A lower bound worked in full for nitrous acid (HONO), (4e, 3o)

The model geometry is planar Cs, with these bond lengths in Å: N–O1 1.34; N–O2 1.18; O1–H 0.98. Angles: O2–N–O1 114°, H–O1–N 106°. Dihedral: H–O1–N–O2 0°. H is the Coulomb Hamiltonian of 4 electrons in the 3 natural orbitals of a ¹A′ CASSCF/STO-3G solution, with 10 inner orbitals (10 a′) kept full.

Orbitals (Cs labels; main atomic weights):
1 (a″): O1 2pπ
2 (a″): π(N–O2); O2 2p 57%, N 2p 39%
3 (a″): π*(N–O2); N 2p 52%, O2 2p 43%

With E_pq = Σ_σ a†_pσ a_qσ, and leaving out the constant energy of the nuclei and inner orbitals, H = Σ h_pq E_pq + ½ Σ (pq|rs)(E_pq E_rs − δ_qr E_ps). The integrals below, rounded to whole millihartrees (mEh), define this finite model, whose lower bounds say nothing about the continuum. Those not related to them by permutation symmetry are zero.
h₁₁ = −1937, h₂₂ = −1738, h₃₃ = −1410, h₁₂ = −54, h₁₃ = 17, h₂₃ = −62
(11|11) = 786, (22|22) = 598, (33|33) = 595, (11|22) = 335, (11|33) = 362, (22|33) = 586
(12|12) = 36, (13|13) = 49, (23|23) = 208
(11|12) = −86, (11|13) = −101, (11|23) = 93, (12|13) = 42, (12|22) = 41, (12|23) = 17, (12|33) = 44, (13|22) = 51, (13|23) = 16, (13|33) = 56, (22|23) = −68, (23|33) = −23

Enclose its lowest singlet energy E by a trial state and a certificate short enough to check.

Energy bounds are rounded outwards (lower ones down, upper ones up), and floors on eigenvalues are rounded down. Gaps come from the printed energies.

The determinant Φ with occupations |220⟩ has E₀ = 2h₁₁ + 2h₂₂ + (11|11) + (22|22) + 4(11|22) − 2(12|12) = −4698. These orthogonal functions have its spin:
E₃₂²Φ/2, with coupling to Φ (23|23) = 208, lies −2h₂₂ + 2h₃₃ − (22|22) + (33|33) − 4(11|22) + 4(11|33) + 2(12|12) − 2(13|13) = 735 above it
E₃₁²Φ/2, with coupling to Φ (13|13) = 49, lies −2h₁₁ + 2h₃₃ − (11|11) + (33|33) − 4(11|22) + 4(22|33) + 2(12|12) − 2(23|23) = 1523 above it
On Φ and these, H − E₀ has the lower triangle [0; 208, 735; 49, 36, 1523]. The coefficients 1, −0.26, −0.03 give E ≤ −4698 − 59.4817/1.0685 ≤ −4753.66. Full CI, which is numerically exact, gives E ≤ −4753.716, so the correlation energy E₀ − E is 55.716 mEh.

On 4 electrons, H is a sum over pairs of K = (h + h′)/3 + v, where h and h′ act on the pair's two electrons and v is their repulsion. A singlet has on average 3 singlet and 3 triplet pairs. Each costs at least K's lowest eigenvalue for its spin (the D condition). The normalized pair 11 has 2×(−1937)/3 + 786 = −505.3, and 12 has (−1937 − 1738)/3 + 335 ± 36. Here are K's blocks, as rounded lower triangles, each with a floor on its eigenvalues that was proved by exact elimination.
Singlet 11, 12, 13, 22, 23, 33: [−505.3; −147.1, −854.0; −134.8, 114.3, −704.7; 36.0, 32.5, 24.0, −560.7; 59.4, 73.7, 42.0, −125.4, −255.3; 49.0, 22.6, 87.2, 208.0, −61.8, −345.0] ≥ −942.6
Triplet 12, 13, 23: [−926.0; 30.3, −802.7; −39.7, 10.0, −671.3] ≥ −939.3
So E ≥ −3×942.6 − 3×939.3 = −5645.7, a gap of 1601% of the correlation energy.

Holes give the Q condition. The full shell has the Fock elements F₁₁ = −1937 + 786 + 2×335 − 36 + 2×362 − 49 = 158, F₂₂ = −1738 + 598 + 2×335 − 36 + 2×586 − 208 = 458, F₃₃ = −1410 + 595 + 2×362 − 49 + 2×586 − 208 = 824, F₁₂ = −27, F₁₃ = 57 and F₂₃ = −9, and the energy tr(h + F) = −3645. Its 2 holes have −F for h and the same repulsion, and form one singlet pair.
Singlet 11, 12, 13, 22, 23, 33: [470.00; −83.44, −245.00; −223.45, 144.00, −571.00; 36.00, 96.17, 24.04, −318.00; 59.40, 11.00, 87.00, −83.44, −488.00; 49.00, 22.63, −1.41, 208.00, −19.80, −1053.00] ≥ −1108.72
So E ≥ −3645 − 1108.72 = −4753.72, which is exact but for rounding, since any state of one pair is allowed.